Quantum Max Cut on a 3-regular graph with 8 vertices and 12 edges, with weights

On 8 qubits, hᵢⱼ = (1 − SWAPᵢⱼ)/2 projects on a singlet. Bound the top eigenvalue λ of Σ w hᵢⱼ over the 12 edges:
w = 2 on 1–3, 2–8, 4–5, 6–7
w = 1 on 1–2, 1–5, 2–3, 3–4, 4–7, 5–6, 6–8, 7–8

Bounds are rounded outwards (lower ones down, upper ones up). Percentages come from the printed bounds, and the share of λ that the matching achieves is rounded down.

Any state's score bounds λ from below. A maximum cut, {1,4,6,8} | {2,3,5,7}, misses 2–3, 6–8, and scores 14/2 as a product state. Singlets on the matching 1–3, 2–8, 4–5, 6–7 leave 1/4 on the other edges, and score 8 + 8/4 = 10.

From above, a star of d edges has Σh ≤ (d+1)/2, so the positive parts of 2⟨h⟩ − 1 form a fractional matching. Its dual, yᵢ + yⱼ ≥ w with y = 2 on {1,2,4} and 1 on {6,7} (0 elsewhere), gives λ ≤ (16 + 8)/2 = 12.

Squares of Hermitian operators are nonnegative, and expand by h² = h and {hᵢⱼ, hᵢₖ} = (hᵢⱼ + hᵢₖ − hⱼₖ)/2. Images are under the 4 symmetries generated by (1 3)(4 5)(6 7) and (1 6)(2 8)(3 7).
  (9 − 7h₁₃ − 4h₁₅)² = 81 − 63h₁₃ − 42h₁₅ − 14h₃₅, weight 1, 4 images
  (10 − 4(h₁₅ + h₅₆) − 7h₄₅)² = 100 − 42(h₁₅ + h₅₆) − 63h₄₅ − 14(h₁₄ + h₄₆) − 8h₁₆, weight 2, 2 images
  (3 − 2(h₁₂ + h₁₃ + h₂₃))² = 9 − 6(h₁₂ + h₁₃ + h₂₃), weight 21, 2 images
The weighted sum is ≥ 0, with constant 4×81 + 2×2×100 + 2×21×9 = 1102. Dropping non-edges, each coefficient of −h should reach 126w:
  1–2, 2–3, 6–8, 7–8: 21×6 = 126
  1–3, 6–7: 2×63 + 21×6 = 252
  1–5, 3–4, 4–7, 5–6: 42 + 2×42 = 126
  2–8: 0, short by 252
  4–5: 2×2×63 = 252
Since h ≤ 1, λ ≤ (1102 + 252)/126 < 10.7461.

Diagonalization certifies 10.46306 ≤ λ ≤ 10.46307. Measured from the lower end, the stars are 15% off and these squares 2.7%. At level k of a hierarchy, a semidefinite program finds the best sum of squares of degree-k polynomials in Paulis or swaps:
  Pauli level 1 (10 moments): λ ≤ 13.2994, 27% off
  swap level 1 (73 moments): λ ≤ 10.4718, 0.084% off
  Pauli level 2 (73 moments): λ ≤ 10.4643, 0.012% off
  swap level 1 plus products of two edges (187 moments, 0.1 s): λ ≤ 10.46307, <0.001% off

Uncertified ⟨h⟩ at swap level 1 (in brackets, the top eigenstate), for one edge of each symmetry class: 0.26 (0.26) on 1–2, 0.93 (0.93) on 1–3, 0.49 (0.49) on 1–5, 0.99 (1.00) on 2–8, 0.87 (0.87) on 4–5.

Total spin 4 scores 0. For each lower total spin S, the top eigenvalue, and its bound from swap level 1 with ⟨hS²⟩ = S(S+1)⟨h⟩ imposed:
  S = 3, irrep [7,1], dimension 8 − 1 = 7: x/2 ≈ 3.707, where x² − 12x + 34 = 0; bound 3.780
  S = 2, irrep [6,2], dimension 28 − 8 = 20: 6.712; bound 7.088
  S = 1, irrep [5,3], dimension 56 − 28 = 28: 8.999; bound 9.366
  S = 0, irrep [4,4], dimension 70 − 56 = 14: 10.463; bound 10.469
Only S = 0 has a bound reaching λ.

By the printed squares alone, the matching achieves 10/10.7461 ≥ 93.0% of λ.